A Schur complement for Rydberg atoms with blockade on a graph of six sites and eleven bonds

The bonds ⟨ij⟩ are 1–2, 1–3, 1–4, 1–5, 2–4, 2–6, 3–4, 3–5, 3–6, 4–5, 5–6. Each atom is 0 or 1 (excited, at energy δ), and bonded atoms are never both excited. Each allowed flip has amplitude −g. Enclose the lowest eigenvalue E₀ for
  (a) g = 1; δ = 1
  (b) g = 2; δ = −1
  (c) g = 1; δ = −3
  (d) g = 1; δ = 4

Bounds, including intermediate ones, are rounded outwards (lower ones down, upper ones up). Percentages come from the rounded numbers as printed.

(a) No off-diagonal element is positive, so by Perron–Frobenius some ground state is nonnegative and has every symmetry. Up to the site permutations (1 3 4 5)(2 6) and (1 4), the amplitudes (with their weights) are ψ₁ on 000000 (1), ψ₂ on 100000 (4), ψ₃ on 010000 (2), ψ₄ on 100001 (4). The weight w counts the configurations that share an amplitude. H is symmetric for the squared norm Σ wψ², and ⟨H⟩ = Σ wψ(Hψ)/Σ wψ². On the amplitudes, H acts as
  (Hψ)₁ = −4ψ₂ − 2ψ₃
  (Hψ)₂ = −ψ₁ + ψ₂ − ψ₄
  (Hψ)₃ = −ψ₁ + ψ₃ − 2ψ₄
  (Hψ)₄ = −ψ₂ − ψ₃ + 2ψ₄

Single out ψ₁, which has the lowest diagonal entry. Call its index a, and write Hₐₖ for the coefficient of ψₖ in (Hψ)ₐ. The block Q of the other amplitudes has no positive off-diagonal element. So for any positive vector u, it exceeds the diagonal matrix of the ratios dₖ = (Qu)ₖ/uₖ by a sum of squares. Eliminating those amplitudes then proves H ≥ E, if E is below every dₖ and Σₖ HₐₖHₖₐ/(dₖ − E) ≤ Hₐₐ − E. With u = (1, …, 1) the ratios are 0, −1, 0, and E = −2.69 passes:
  4/(0 + 2.69) + 2/(−1 + 2.69) ≤ 2.6705 ≤ 2.69.

With u = (2, 2, 1) the ratios are 1/2, 0, −2, and E = −2.3 passes:
  4/(1/2 + 2.3) + 2/(0 + 2.3) ≤ 2.2982 ≤ 2.3.

For an upper bound, ψ = (16, 6, 7, 3) has Hψ = (−38, −13, −15, −7) and ⟨H⟩ = (−608 − 312 − 210 − 84)/(256 + 144 + 98 + 36) = −607/267 ≤ −2.2734. Second-order perturbation theory, Hₐₐ − Σₖ HₐₖHₖₐ/(Hₖₖ − Hₐₐ), gives −4 − 2 = −6, provably too low.

Hence −2.3 ≤ E₀ ≤ −2.2734, a gap of 1.2% of the trial energy's depth below the best unsymmetrized configuration (at 0). Numerically (uncertified) E₀ ≈ −2.2756, so the lower bound has 92% of the slack.

(b) Now
  (Hψ)₁ = −8ψ₂ − 4ψ₃
  (Hψ)₂ = −2ψ₁ − ψ₂ − 2ψ₄
  (Hψ)₃ = −2ψ₁ − ψ₃ − 4ψ₄
  (Hψ)₄ = −2ψ₂ − 2ψ₃ − 2ψ₄

Single out ψ₄. With u = (37, 19, 25) the ratios are −252/37, −93/19, −99/25, and E = −6.84 passes:
  4/(−93/19 + 6.84) + 8/(−99/25 + 6.84) ≤ 4.8341 ≤ −2 + 6.84 = 4.84.

For an upper bound, ψ = (6, 3, 4, 3) has Hψ = (−40, −21, −28, −20) and ⟨H⟩ = (−240 − 252 − 224 − 240)/(36 + 36 + 32 + 36) = −239/35 ≤ −6.8285. Second-order perturbation theory gives −2 − 4 − 8 = −14, provably too low.

Hence −6.84 ≤ E₀ ≤ −6.8285, a gap of 0.24% of the trial energy's depth below the best unsymmetrized configuration (at −2). Numerically E₀ ≈ −6.8310, so the lower bound has 78% of the slack.

(c) Now
  (Hψ)₁ = −4ψ₂ − 2ψ₃
  (Hψ)₂ = −ψ₁ − 3ψ₂ − ψ₄
  (Hψ)₃ = −ψ₁ − 3ψ₃ − 2ψ₄
  (Hψ)₄ = −ψ₂ − ψ₃ − 6ψ₄

Single out ψ₄. With u = (1, …, 1) the ratios are −6, −4, −4, and E = −7 passes:
  1/(−4 + 7) + 2/(−4 + 7) ≤ 1.0000 ≤ −6 + 7 = 1.

With u = (15, 14, 24) the ratios are −104/15, −57/14, −29/8, and E = −6.95 passes:
  1/(−57/14 + 6.95) + 2/(−29/8 + 6.95) ≤ 0.9489 ≤ −6 + 6.95 = 0.95.

For an upper bound, ψ = (6, 6, 10, 17) has Hψ = (−44, −41, −70, −118) and ⟨H⟩ = (−264 − 984 − 1400 − 8024)/(36 + 144 + 200 + 1156) = −667/96 ≤ −6.9479. Second-order perturbation theory gives −6 − 1/3 − 2/3 = −7, provably too low.

Hence −6.95 ≤ E₀ ≤ −6.9479, a gap of 0.22% of the trial energy's depth below the best unsymmetrized configuration (at −6). Numerically E₀ ≈ −6.94874, so the lower bound has 60% of the slack.

(d) Now
  (Hψ)₁ = −4ψ₂ − 2ψ₃
  (Hψ)₂ = −ψ₁ + 4ψ₂ − ψ₄
  (Hψ)₃ = −ψ₁ + 4ψ₃ − 2ψ₄
  (Hψ)₄ = −ψ₂ − ψ₃ + 8ψ₄

Single out ψ₁. With u = (1, …, 1) the ratios are 3, 2, 6, and E = −1.48 passes:
  4/(3 + 1.48) + 2/(2 + 1.48) ≤ 1.4676 ≤ 1.48.

With u = (2, 2, 1) the ratios are 7/2, 3, 4, and E = −1.3 passes:
  4/(7/2 + 1.3) + 2/(3 + 1.3) ≤ 1.2985 ≤ 1.3.

For an upper bound, ψ = (20, 4, 4, 1) has Hψ = (−24, −5, −6, 0) and ⟨H⟩ = (−480 − 80 − 48)/(400 + 64 + 32 + 4) = −1.216. Second-order perturbation theory gives −1 − 1/2 = −1.5, provably too low.

Hence −1.3 ≤ E₀ ≤ −1.216, a gap of 6.9% of the trial energy's depth below the best unsymmetrized configuration (at 0). Numerically E₀ ≈ −1.2179, so the lower bound has 98% of the slack.